Moment hierarchy for a Kitaev-type model in a field on the honeycomb lattice, K = (−1, −1, −1), h = 0.4

Spins 1/2 with Pauli matrices σ = (X, Y, Z) sit on the infinite honeycomb lattice. Its 2D cell has eight sites (A1 to A4, B1 to B4), and B3(1,0) is B3 shifted by (1,0) cells. Each cell's twelve bonds form three symmetry classes:
class 1, K₁ = −1: x-bonds A1–B1, A2–B3(1,0), A3–B2(−1,0), A4–B4; y-bonds A1–B1(−1,0), A2–B3, A3–B2, A4–B4(1,0) (making chains)
class 2, K₂ = −1: z-bonds A1–A2, A3–A4 (making dimers)
class 3, K₃ = −1: z-bonds B1–B2, B3–B4(0,−1) (making dimers)
H = Σ K σᵞᵢσᵞⱼ − h Σ (Xᵢ + Yᵢ + Zᵢ) counts each bond once, with h = 0.4. Here γ is the bond's own axis. Bound the ground-state energy per site, e.

Bounds and proved ranges are rounded outwards (lower ends down, upper ends up), and the levels in the term-by-term sum down. Gaps and percentages come from the printed numbers.

Let k₁, k₂, k₃ be the means of ⟨σᵞσᵞ⟩ over each class and m(A), m(B) those of ⟨X + Y + Z⟩ over each letter's sites. Then e = −k₁ − 0.25 k₂ − 0.25 k₃ − 0.2 m(A) − 0.2 m(B). A symmetry that permutes the bonds' axes permutes X, Y and Z with them, by a rotation that includes time reversal if the permutation is odd. One bond is diagonal in Bell states, with levels 1, 1, −1, −1. X + Y + Z is ±√3. Term by term, e ≥ −(3/2) × 1 − 0.6929 = −2.1929.

Any state bounds e from above. These repeat a unit along the given cell vectors, perhaps with commuting or disjoint gates on top, so that interval arithmetic can evaluate them on the infinite lattice.
optimized unit | repeated by | e ≤
eight unentangled spins | (1,0) (0,1) | −1.1928
eight spins with 12 commuting gates exp(−iθSᶻSᶻ), one a bond, in local axes | (1,0) (0,1) | −1.2902
one 16-site and one 8-site cluster | (3,0) (0,1) | −1.2875
one 16-site cluster joined by four 4-site gates | (2,0) (0,1) | −1.3135

The matrix ⟨P†Q⟩ over any list of operators is positive semidefinite in every state. A ground state averaged over symmetries keeps its energy, so entries can be equated under translations and 8 point operations. Optimizing over the remaining entries, or moments, is a semidefinite program, whose dual certificate is verified in interval arithmetic. Lists are centred on A1 and B1, with 1 included, and reach is the sum of an operator's sites' distances from the centre, in bonds. For example, with A1, B1, B1(−1,0), A2 as sites 0 to 3, the matrix's real part includes
P \ Q | X₀ | X₁ | iY₀ | iY₀Z₃ | iZ₀Y₂
X₀ | 1 | k₁ | −⟨Z₀⟩ | −k₂ | k₁
X₁ | k₁ | 1 | 0 | 0 | 0
iY₀ | −⟨Z₀⟩ | 0 | 1 | ⟨Z₀⟩ | 0
iY₀Z₃ | −k₂ | 0 | ⟨Z₀⟩ | 1 | 0
iZ₀Y₂ | k₁ | 0 | 0 | 0 | 1

rung | operators added (how many at each centre) | moments | e ≥ | relative gap to −1.3135 | uncertified k₁, k₂, k₃, m(A), m(B) | seconds
1 | X, Y, Z to reach 1 (12+12); H's own bond strings to reach 1 (3+3) | 73 | −1.3431 | 2.3% | 0.49, 0.49, 0.49, 1.51, 1.51 | <0.1
2 | X, Y, Z to reach 3 (57+57); H's own bond strings to reach 3 (9+9) | 513 | −1.3336 | 1.5% | 0.49, 0.49, 0.49, 1.51, 1.51 | 0.4
3 | other Pauli strings on bonds to reach 1 (24+24) | 1319 | −1.3230 | 0.72% | 0.47, 0.47, 0.47, 1.54, 1.54 | 1
4 | H's own bond strings to reach 5 (21+21); other Pauli strings on bonds to reach 5 (168+168) | 6228 | −1.3178 | 0.33% | 0.46, 0.46, 0.46, 1.56, 1.56 | 59

Starting from rung 3's −1.3230, each group of operators is either dropped or extended by one shell, and the extensions' gains were used to choose rung 4:
operators | e ≥ if dropped | next reach (how many) | moments | e ≥ if extended
X, Y, Z | −1.3467 | 4 (93+93) | 2120 | −1.3228
H's own bond strings | −1.3256 | 5 (21+21) | 1598 | −1.3226
other Pauli strings on bonds | −1.3336 | 3 (72+72) | 3091 | −1.3186
Dropping X, Y, Z costs most, 0.0237 or 249% of that rung's gap. Of the extensions that were run, that of other Pauli strings on bonds gains most, 0.0044 or 46% of that rung's gap.

Rung 4 raises the −2.1929 found by hand to −1.3178, with a separate certificate that isn't printed. So −1.3178 ≤ e ≤ −1.3135, which is 0.1207 to 0.1250 below the unentangled state's −1.1928. Diagonalizing 16 sites with periods (2,0) (0,1) gives an uncertified −1.3153. Minimizing and maximizing a mean under rung 3 and e ≤ −1.3135 bounds it too.
symmetry-averaged mean | rung 4, uncertified | best trial state | proved range
k₁ | 0.463 | 0.454 | 0.403 to 0.530
k₂ | 0.463 | 0.454 | 0.318 to 0.610
k₃ | 0.464 | 0.454 | not run
m(A) | 1.558 | 1.581 | not run
m(B) | 1.558 | 1.583 | 1.394 to 1.641

At other values of h, rung 3 and a state with commuting gates, its repeating unit and angles chosen afresh for each row, give these bounds, beside some of the rung's uncertified means:
h | e ≥ | e ≤ | relative gap | m(A) | m(B)
0 | −0.8661 | −0.7204 | 20% | 0.00 | 0.00
0.2 | −1.0333 | −0.9718 | 6.3% | 1.31 | 1.31
0.6 | −1.6402 | −1.6178 | 1.4% | 1.62 | 1.62
0.8 | −1.9686 | −1.9515 | 0.88% | 1.66 | 1.66
1.2 | −2.6398 | −2.6282 | 0.44% | 1.69 | 1.69